Choosing moments to bound the energy of a C₈H₈ hydrocarbon with one pentagon in the Hubbard model

The molecule is C₈H₈, with the SMILES C=C1C=CC(=C)C1=C. Its eight carbons, numbered in that order, have one π orbital each, and the eight bonds are 1–2–3–4–5–6, 7–8, 2–7 and 5–7. The Hamiltonian is H = −Σ tᵢⱼhᵢⱼ + U Σ nᵢ↑nᵢ↓, where hᵢⱼ = Σσ (c†ᵢσ cⱼσ + h.c.) hops along a bond. The hopping tᵢⱼ is 0.9 on 2–3, 2–7, 4–5 and 5–7, and 1.1 on the other bonds, with U = 1.

E₀ is the lowest energy of this finite lattice model with eight π electrons. Which of 10 families of constraints raise a lower bound on it most cheaply?

Bounds are rounded outwards (lower ones down, upper ones up). Unless stated otherwise, gaps and percentages come from the printed numbers.

The Hückel levels are −2.226, −1.283, −1.100, −0.475, 0.573, 0.689, 1.810 and 2.011, so eight free electrons close a shell below a gap of 1.048, at a total of −10.17. With the interaction, the best determinant found gives E₀ ≤ −8.166555, and a Lanczos vector of spin 0 over 4900 determinants gives E₀ ≤ −8.340788. Their difference, 0.174233, serves as the correlation energy.

A ground state makes the matrix ⟨A†B⟩ positive semidefinite for A, B in any list of operators, and has ⟨A†(Σnᵢ − 8)⟩ = 0, so the least ⟨H⟩ under these conditions is a lower bound. The first list has 1, cᵢσ, nᵢ, nᵢ↑nᵢ↓, cᵢ↑cᵢ↓, the spins Sᵢ and their adjoints. Averaging over spin rotations and the symmetry (1↔6, 2↔5, 3↔4) leaves 119 unknown moments, and the bound is −10.164551. No state has the optimal moments found. They make atom 2 empty, single and double with probabilities p₀ = 0.000, p₁ = 1.000 and p₂ = 0.000, for which Cauchy–Schwarz limits √(⟨h₁₂⟩² + ⟨h₂₃⟩² + ⟨h₂₇⟩²) to √(8p₁)(√p₀ + √p₂) = 0.00, yet they have √(1.725² + 0.750² + 0.660²) = 1.99.

At atom 2 the equations of motion are
  [c₂↑, H] = −1.1c₁↑ − 0.9c₃↑ − 0.9c₇↑ + n₂↓c₂↑,
  [n₂↓c₂↑, H] = n₂↓c₂↑ − 1.1(n₂↓c₁↑ − S⁻₂c₁↓ + c†₁↓c₂↑c₂↓) − 0.9(n₂↓c₃↑ − S⁻₂c₃↓ + c†₃↓c₂↑c₂↓) − 0.9(n₂↓c₇↑ − S⁻₂c₇↓ + c†₇↓c₂↑c₂↓).
They suggest some of these 10 candidates, each taken together with adjoints, spin-rotated images and i ↔ j:
- Hubbard operators: nᵢ↓cᵢ↑ on the 8 atoms
- hops: Σσ c†ᵢσ cⱼσ on the 8 bonds
- spin-flip hops: c†ᵢ↑cⱼ↓ on the 8 bonds
- spin-dressed electrons: Sᶻᵢcⱼ↑ + S⁻ᵢcⱼ↓ on the 8 bonds
- charge-dressed electrons: nᵢcⱼ↑ on the 8 bonds
- spin-3/2 operators: S⁺ᵢcⱼ↓ on the 8 bonds
- spin twists: Sᵢ×Sⱼ on the 8 bonds
- distant spin dressings: Sᶻᵢcₖ↑ + S⁻ᵢcₖ↓ on the 11 pairs i, k two bonds apart
- distant pairs: cᵢσ cₖσ′ on the 11 pairs i, k two bonds apart
- three-site operators: the spin-½ parts of c†cc, one factor per atom, on the 11 connected triples

Each round tries every candidate left. The table gives the share of the remaining gap that it closes, and in brackets the moments that it adds. Of those that close at least 2% and a third of the round's largest share, the best per added moment is kept. A row ends when its family is kept. We stop after six rounds. Figures for sets whose bounds aren't printed use unrounded values.

candidate | round 1 | round 2 | round 3 | round 4 | round 5 | round 6
Hubbard operators | 95% (45)
hops | 52% (90) | 0% (81) | 0% (81) | 0.1% (67) | 20% (25)
spin-flip hops | 21% (65) | 0% (56) | 7% (45) | 0% (34) | 0.4% (0) | 1% (0)
spin-dressed electrons | 0% (116) | 64% (150)
charge-dressed electrons | 68% (116) | 34% (150) | 27% (223) | 12% (304) | 52% (381) | 41% (370)
spin-3/2 operators | 0% (86) | 0% (76) | 17% (36) | 0.1% (17) | 0% (9) | 0% (9)
spin twists | 0% (15) | 0% (15) | 5% (15) | 0% (15) | 0% (15) | 0% (15)
distant spin dressings | 0% (189) | 40% (229) | 60% (333)
distant pairs | 0.2% (105) | 0% (94) | 0.5% (94) | 0% (82) | 8% (31) | 4% (28)
three-site operators | 0% (840) | 21% (1022) | 55% (1326) | 53% (1627)

round | added | moments | largest block | seconds for the kept set | E₀ ≥ | gap/correlation energy
1 | Hubbard operators | 164 | 10 | 0.06 | −8.422927 | 47%
2 | spin-dressed electrons | 314 | 19 | 0.1 | −8.370735 | 17%
3 | distant spin dressings | 647 | 30 | 0.6 | −8.352628 | 6.8%
4 | three-site operators | 2274 | 63 | 21 | −8.346412 | 3.2%
5 | hops | 2299 | 63 | 22 | −8.345290 | 2.6%
6 | charge-dressed electrons | 2669 | 72 | 34 | −8.343455 | 1.5%

The spin-dressed electrons work together with the Hubbard operators: they raise the bound by under 0.001 in round 1, but by 0.052192 in round 2. Once the Hubbard operators are in, the gain from charge-dressed electrons falls from 1.243 to 0.028. Leaving one family out of the final set multiplies its gap by 9.3 (Hubbard operators), 4.6 (spin-dressed electrons), 2.8 (distant spin dressings), 3.8 (three-site operators), 1.00 (hops) and 1.69 (charge-dressed electrons).

Here are some uncertified moments of the optima found, beside the symmetry-averaged trial state's. Spin correlations are left out where the energy needn't fix them yet.

moment | round 1 | round 2 | round 6 | trial state
⟨n₁⟩ | 0.987 | 0.988 | 0.987 | 0.987
⟨n₃⟩ | 1.011 | 1.012 | 1.011 | 1.011
⟨n₇⟩ | 1.006 | 1.005 | 1.006 | 1.006
⟨n₈⟩ | 0.985 | 0.985 | 0.986 | 0.987
⟨n₁↑n₁↓⟩ | 0.164 | 0.181 | 0.190 | 0.192
⟨n₂↑n₂↓⟩ | 0.206 | 0.215 | 0.217 | 0.217
⟨n₃↑n₃↓⟩ | 0.195 | 0.205 | 0.213 | 0.214
⟨n₇↑n₇↓⟩ | 0.205 | 0.213 | 0.216 | 0.216
⟨n₈↑n₈↓⟩ | 0.168 | 0.182 | 0.190 | 0.191
⟨h₁₂⟩ | 1.653 | 1.677 | 1.692 | 1.695
⟨h₂₃⟩ | 0.772 | 0.756 | 0.737 | 0.734
⟨h₂₇⟩ | 0.677 | 0.664 | 0.656 | 0.654
⟨h₃₄⟩ | 1.653 | 1.673 | 1.695 | 1.698
⟨h₇₈⟩ | 1.693 | 1.713 | 1.724 | 1.726
⟨S₁·S₂⟩ | – | −0.343 | −0.341 | −0.342
⟨S₂·S₃⟩ | – | −0.087 | −0.063 | −0.062
⟨S₂·S₇⟩ | – | −0.072 | −0.049 | −0.048
⟨S₃·S₄⟩ | – | −0.347 | −0.340 | −0.341

The mean occupations per one-electron orbital, each rounded on its own, are:

level | round 1 | round 2 | round 6 | trial state
−2.226 | 1.994 | 1.990 | 1.989 | 1.989
−1.283 | 1.982 | 1.982 | 1.982 | 1.982
−1.100 | 1.975 | 1.978 | 1.980 | 1.980
−0.475 | 1.888 | 1.937 | 1.959 | 1.963
0.573 | 0.084 | 0.054 | 0.034 | 0.032
0.689 | 0.061 | 0.038 | 0.032 | 0.030
1.810 | 0.009 | 0.011 | 0.013 | 0.013
2.011 | 0.008 | 0.010 | 0.011 | 0.011

With the multipliers checked in interval arithmetic, the families kept give −8.343455 ≤ E₀ ≤ −8.340788. For other values of U, here is the bracket with the first list and Hubbard operators, and the share of it that one more family closes.

U | 2 | 4 | 8 | 16
E₀ ≤ | −6.854 | −4.769 | −2.762 | −1.445
E₀ ≥ | −7.117 | −5.341 | −3.437 | −1.923
hops | 0% | 0% | 0% | 0%
spin-flip hops | 0% | 0% | 0% | 0%
spin-dressed electrons | 64% | 65% | 69% | 74%
charge-dressed electrons | 28% | 24% | 23% | 19%
spin-3/2 operators | 0% | 0% | 0% | 0%
spin twists | 0% | 0% | 0% | 0%
distant spin dressings | 39% | 33% | 24% | 12%
distant pairs | 0% | 0% | 0% | 0%
three-site operators | 20% | 17% | 12% | 6%